A heptomino in the magnetic field B = 3

■ · · ■ ·
■ ■ ■ ■ ■

These unit squares have the origin at the picture's lower left corner. Bound the lowest eigenvalue λ₁ of the continuum (−i∇ − A)², with curl A = B and hard walls.

Bounds, including that on |A|, are rounded outwards (lower ones down, upper ones up). Percentages come from the printed bounds.

The flux is 3×7/2π = 3.34 quanta. Take A = B(−0.8y + 0.8, 0.2x − 0.5).

hull corner | A/B | squared
(0, 0) | (0.8, −0.5) | 0.89
(5, 0) | (0.8, 0.5) | 0.89
(5, 1) | (0, 0.5) | 0.25
(4, 2) | (−0.8, 0.3) | 0.73
(0, 2) | (−0.8, −0.5) | 0.89

So |A| ≤ 0.944B, and by the triangle inequality no √λₙ moves faster than 0.944 per unit of B. If the bound so carried for level n exceeds Ritz value n − 1, Lehmann–Goerisch restores tight lower bounds below n. Each step thus spends at least one level. At B = 0, where Lehmann–Goerisch starts the chain from Liu's bound on a higher level, 8.0920 ≤ λ₁ ≤ 8.0932. Each row carries one bound to the next field, checks it against the Ritz value below it, and encloses λ₁ there.

at the old B | new B | carried bound | Ritz | λ₁
λ₂₃ ≥ 55.21 | 0.18 | (√55.21 − 0.16992)² ≥ 52.71 | λ₂₂ ≤ 52.06 | 8.092 to 8.095
λ₂₂ ≥ 51.63 | 0.32 | (√51.63 − 0.13216)² ≥ 49.74 | λ₂₁ ≤ 49.40 | 8.095 to 8.098
λ₂₀ ≥ 48.98 | 0.42 | (√48.98 − 0.0944)² ≥ 47.66 | λ₁₉ ≤ 47.31 | 8.098 to 8.100
λ₁₉ ≥ 47.09 | 0.52 | (√47.09 − 0.0944)² ≥ 45.80 | λ₁₈ ≤ 45.50 | 8.102 to 8.104
λ₁₇ ≥ 44.86 | 0.64 | (√44.86 − 0.11328)² ≥ 43.35 | λ₁₆ ≤ 43.00 | 8.107 to 8.110
λ₁₆ ≥ 42.77 | 0.76 | (√42.77 − 0.11328)² ≥ 41.30 | λ₁₅ ≤ 41.15 | 8.114 to 8.116
λ₁₄ ≥ 40.27 | 0.82 | (√40.27 − 0.05664)² ≥ 39.55 | λ₁₃ ≤ 39.01 | 8.117 to 8.120
λ₁₃ ≥ 38.75 | 1.18 | (√38.75 − 0.33984)² ≥ 34.63 | λ₁₂ ≤ 34.32 | 8.145 to 8.148
λ₁₂ ≥ 34.08 | 1.42 | (√34.08 − 0.22656)² ≥ 31.48 | λ₁₁ ≤ 31.15 | 8.169 to 8.172
λ₁₁ ≥ 30.98 | 1.54 | (√30.98 − 0.11328)² ≥ 29.73 | λ₁₀ ≤ 29.50 | 8.183 to 8.186
λ₁₀ ≥ 29.34 | 1.7 | (√29.34 − 0.15104)² ≥ 27.72 | λ₉ ≤ 27.59 | 8.203 to 8.206
λ₉ ≥ 27.37 | 2.12 | (√27.37 − 0.39648)² ≥ 23.37 | λ₈ ≤ 23.12 | 8.265 to 8.268
λ₈ ≥ 23.05 | 2.48 | (√23.05 − 0.33984)² ≥ 19.90 | λ₇ ≤ 19.72 | 8.329 to 8.332
λ₇ ≥ 19.70 | 2.74 | (√19.70 − 0.24544)² ≥ 17.58 | λ₆ ≤ 17.41 | 8.381 to 8.384
λ₆ ≥ 17.38 | 2.96 | (√17.38 − 0.20768)² ≥ 15.69 | λ₅ ≤ 15.55 | 8.429 to 8.432
λ₅ ≥ 15.52 | 3 | (√15.52 − 0.03776)² ≥ 15.22 | λ₄ ≤ 14.30 | 8.4383 to 8.4410

After 16 steps with 1491 quintic functions (5.4 s), 8.4383 ≤ λ₁ ≤ 8.4410, a width of 0.77% of the magnetic shift, which is about 8.4410 − 8.0920 = 0.349. Also 9.706 ≤ λ₂ ≤ 9.709 and 11.98 ≤ λ₃ ≤ 11.99. The Landau bound λ₁ ≥ B reaches 36% of λ₁, and the diamagnetic bound, which is the field-free 8.0920, reaches 96%. Uncertified, the field-free state has the position covariance C ≈ [0.235, 0.0103; 0.0103, 0.0901], so its shift B² det C/tr C ≈ 0.583 in the best linear gauge is 1.67 times the true one.